The mixture A₄B₄C₂ in a three-dimensional trap, with Gaussian forces

Four bosons A of mass 1, four bosons B of mass 4 and two bosons C of mass 3 move in ℝ³, each with p²/2m + ½mx² (ħ = ω = 1). A pair at distance r has V = 0.2 exp(−r²/2.25) for AA, V = −0.6 exp(−r²/2.25) for AB, V = −0.4 exp(−r²/2.25) for AC, V = 0.4 exp(−r²/2.25) for BB, V = −0.4 exp(−r²/2.25) for BC and V = 0.2 exp(−r²/2.25) for CC. E is the ground-state energy.

Bounds, including those on the pairs' levels, are rounded outwards (lower ones down, upper ones up). The gap and percentages come from the printed numbers.

The total mass is 4 + 16 + 6 = 26. Post's identity makes H − 3/2 a sum of pair terms ½wp² + ½kr² + V, with k = mm′/26 and w = (m + m′)²/(26mm′). Bazley's projection certifies their levels.
pair | number | k | w | √(wk) | first order | level ≥
AA | 6 | 1/26 | 2/13 | 0.07692 | 0.1154 + 0.0770 | 0.1776
AB | 16 | 2/13 | 25/104 | 0.1923 | 0.2885 − 0.3093 | −0.0640
AC | 8 | 3/26 | 8/39 | 0.15385 | 0.2308 − 0.1990 | 0.0062
BB | 6 | 8/13 | 2/13 | 0.30769 | 0.4615 + 0.2960 | 0.7495
BC | 8 | 6/13 | 49/312 | 0.2692 | 0.4038 − 0.2831 | 0.1121
CC | 1 | 9/26 | 2/13 | 0.2308 | 0.3462 + 0.1355 | 0.4782
So E ≥ 1.5 + 6 × 0.1776 − 16 × 0.0640 + 8 × 0.0062 + 6 × 0.7495 + 8 × 0.1121 + 0.4782 = 7.4632.

The internal kinetic energy of A₄, B₄ and C₂ can be reshared, since any normalized mix of pᵢ − P/N, pⱼ − P′/N′ and two species' relative momentum is conjugate to r, with P and P′ their total momenta. A share s from N bosons of total mass M gives like pairs w = 4s/M, and n unlike pairs √w = Σ√(s(N − 1)²/Mn) + √((M + M′)²/26MM′n). A gives 0.021 (was 2/13) to AA, 0.728 (was 8/13) to AB and 0.251 (was 3/13) to AC; B gives 0.343 (was 2/13) to AB, 0.354 (was 8/13) to BB and 0.303 (was 3/13) to BC; C gives 0.248 (was 2/13) to AC, 0.637 (was 8/13) to BC and 0.115 (was 3/13) to CC (1.1 s to optimize).
pair | w, rounded down | √(wk) | first order | level ≥
AA | 0.021 × 1 ≥ 0.021000 | 0.02842 | 0.0426 + 0.1306 | 0.1332
AB | [√(0.728 × 9/64) + √(0.343 × 9/256) + √(25/1664)]² ≥ 0.30508 | 0.21665 | 0.3250 − 0.2894 | −0.0056
AC | [√(0.251 × 9/32) + √(0.248 × 1/48) + √(25/1248)]² ≥ 0.22954 | 0.1627 | 0.2441 − 0.1928 | 0.0265
BB | 0.354 × 1/4 ≥ 0.088500 | 0.2334 | 0.3501 + 0.3167 | 0.6588
BC | [√(0.303 × 9/128) + √(0.637 × 1/48) + √(121/4992)]² ≥ 0.17376 | 0.2832 | 0.4248 − 0.2786 | 0.1374
CC | 0.115 × 2/3 ≥ 0.076666 | 0.1629 | 0.2444 + 0.1504 | 0.3912
Now E ≥ 1.5 + 6 × 0.1332 − 16 × 0.0056 + 8 × 0.0265 + 6 × 0.6588 + 8 × 0.1374 + 0.3912 = 7.8648.

From above take exp(−½Σar²), with a = 0.024 for AA, 0.24 for AB, 0.17 for AC, 0.53 for BB, 0.56 for BC and 0.31 for CC. A pair has ⟨r²⟩ = (3/2)R and ⟨exp(−r²/2.25)⟩ = (1 + R/2.25)^(−3/2), where R is its resistance in a network of conductances a. Modes within A have stiffness 4 × 0.024 + 4 × 0.24 + 2 × 0.17 = 1.396, within B have stiffness 4 × 0.24 + 4 × 0.53 + 2 × 0.56 = 4.2 and within C have stiffness 4 × 0.17 + 4 × 0.56 + 2 × 0.31 = 3.54. Energies are rounded up.
pair | R | (3/4)a(1/m + 1/m′) | (3/4)kR | ⟨V⟩ | all such pairs
AA | 2/1.396 ≈ 1.4327 | 0.03600 | 0.04133 | 0.09552 | 1.03710
AB | (3/4)/1.396 + (3/4)/4.2 + 1/4.883 ≈ 0.9206 | 0.22500 | 0.10623 | −0.35868 | −0.43920
AC | (3/4)/1.396 + (1/2)/3.54 + 1/3.4277 ≈ 0.97023 | 0.17000 | 0.08397 | −0.23361 | 0.16288
BB | 2/4.2 ≈ 0.4762 | 0.19875 | 0.21979 | 0.29992 | 4.31076
BC | (3/4)/4.2 + (1/2)/3.54 + 1/5.4843 ≈ 0.50215 | 0.24500 | 0.17383 | −0.29568 | 0.98520
CC | 2/3.54 ≈ 0.564972 | 0.15500 | 0.14668 | 0.14292 | 0.44460
With the centre of mass, E ≤ 8.0014.

So 7.8648 ≤ E ≤ 8.0014. The gap 0.1366 is 1.1% of the trial state's Σ|⟨V⟩| = 12.5, and resharing closed 75% of Post's. Gaussians of the unrounded widths overshoot the reshared levels by totals of 0.0878 for AA, 0.0271 for AB, 0.0104 for AC, 0.0018 for BB, 0.0022 for BC and 0.0002 for CC, leaving 0.0071 for the trial state's extra kinetic energy and rounding. Attraction wins, as E is below the free 15.

Changing only AB gives:
V for AB | A's share to AB | Post | reshared | upper
0.6 exp(−r²/2.25) | 0.268 | 17.132 | 17.610 | 18.054
−0.3 exp(−r²/2.25) | 0.651 | 10.437 | 10.704 | 10.804
−1.2 exp(−r²/2.25) | 0.819 | 0.888 | 1.746 | 1.968